Replacing the long-range repulsion in acrylamide by a short-range lower bound

The molecule is C₃H₅NO, with the SMILES C=CC(N)=O. Its five heavy atoms, numbered in that order, have one π orbital each, and the four bonds are 1–2–3–4 and 3–5. The Hamiltonian is H = −t Σ hᵢⱼ + Σ εᵢnᵢ + U Σ nᵢ↑nᵢ↓ + Σ Vᵢⱼ(nᵢ − zᵢ)(nⱼ − zⱼ), where hᵢⱼ = Σσ (c†ᵢσ cⱼσ + h.c.) hops along a bond. Here t = 2.4 eV and U = 11.13 eV. The site energy εᵢ is −10 eV on nitrogen 4, −4 eV on oxygen 5, and 0 elsewhere. The core charge zᵢ is 2 on atom 4, and 1 elsewhere. The geometry is idealized as flat, with bonds of 1.4 Å and 120° angles; 1–2–3–5 is trans. The last sum has each pair of atoms once. At r Å apart, Vᵢⱼ is the Mataga–Nishimoto form U/(1 + Ur/14.4) rounded to 0.01 eV, which at the shortest distances gives 5.35 eV at 1.40 Å, 3.87 eV at 2.425 Å and 3.52 eV at 2.80 Å.

E₀ is the lowest energy of this finite Pariser–Parr–Pople model with six π electrons. How much of the repulsion can a short-range model keep, while staying below it as an operator?

Bounds are rounded outwards (lower ones down, upper ones up), and the uniform repulsion W is rounded down. Errors come from the printed numbers.

Up to one-body terms the repulsion is ½Σᵢⱼ Vᵢⱼnᵢnⱼ, with Vᵢᵢ = U. Its rows are:
atom 1: 11.13, 5.35, 3.87, 3.52, 2.88
atom 2: 5.35, 11.13, 5.35, 3.87, 3.87
atom 3: 3.87, 5.35, 11.13, 5.35, 5.35
atom 4: 3.52, 3.87, 5.35, 11.13, 3.87
atom 5: 2.88, 3.87, 5.35, 3.87, 11.13

Put xᵢ = nᵢ − ρᵢ, with ρ = (0.99, 0.98, 0.81, 1.76, 1.46) rounded from the density of H's numerical ground state and adjusted so that Σxᵢ = 0; all eigenvalues below are on such neutral vectors. If V − W is positive semidefinite on them, dropping ½x·(V − W)x can only lower the energy. This is Onsager's argument, and it leaves the repulsion W and a one-body potential. The simpler model's ground state, tried in the full H, also gives an upper bound. A uniform on-site W can be as large as V's least eigenvalue, 4.827 eV, whose charge pattern is (0.29, −0.51, 0.73, −0.29, −0.22). With W = 4.82 eV, the dropped term's mean in H's numerical ground state is spread over V's eigenvectors as follows.

eigenvalue v | ⟨x²⟩ along it | ½(v − 4.82)⟨x²⟩
4.827 | 0.5479 | 0.002
5.983 | 0.4818 | 0.280
7.260 | 0.2782 | 0.339
9.138 | 0.0982 | 0.212

A small semidefinite program then chooses, for each of two ranges, a W that is positive semidefinite on neutral vectors and makes that mean nearly least, and V − W ⪰ 0 is checked exactly after rounding. The table has each entry where some W isn't 0.

atom or pair | V | W on-site | W up to one bond
1 | 11.13 | 5.46 | 8.68
2 | 11.13 | 5.01 | 7.33
3 | 11.13 | 3.79 | 5.57
4 | 11.13 | 6.53 | 6.51
5 | 11.13 | 7.51 | 7.16
1–2 | 5.35 | 0 | 2.48
2–3 | 5.35 | 0 | 0.70
3–4 | 5.35 | 0 | 0.46
3–5 | 5.35 | 0 | 0.64

Each interacting model's energy is certified by Cholesky factorization in every spin sector, in about 0.01 s. The best determinant found, which breaks spin symmetry with |n↑ − n↓| up to 0.56, gives −20.061 eV, which is 0.988 eV above the last row's upper bound. Errors are measured from that bound, as shares of this correlation energy.

W | largest eigenvalue of V − W | dropped term's mean in H's state | Σ⟨nᵢ↑nᵢ↓⟩ in the simpler model | E₀ ≥ | E₀ ≤ | lower bound's error
none (Hartree) | 9.14 | 4.222 | 1.88 | −26.500 | −19.285 | 552%
uniform on-site | 4.32 | 0.833 | 1.65 | −21.945 | −20.978 | 91%
on-site | 3.56 | 0.370 | 1.65 | −21.453 | −21.010 | 41%
up to one bond | 0.69 | 0.123 | 1.62 | −21.176 | −21.046 | 13%
all of V | 0.00 | 0.000 | 1.62 | −21.050 | −21.049 | –

Cutting V off in the fluctuations x, while keeping the one-body potential, isn't safe. Taking U alone or U and the bonds' Vᵢⱼ as W leaves least eigenvalues of −6.30 and −6.27 eV in V − W, and gives energies of about −18.050 and −20.953 eV, both above E₀.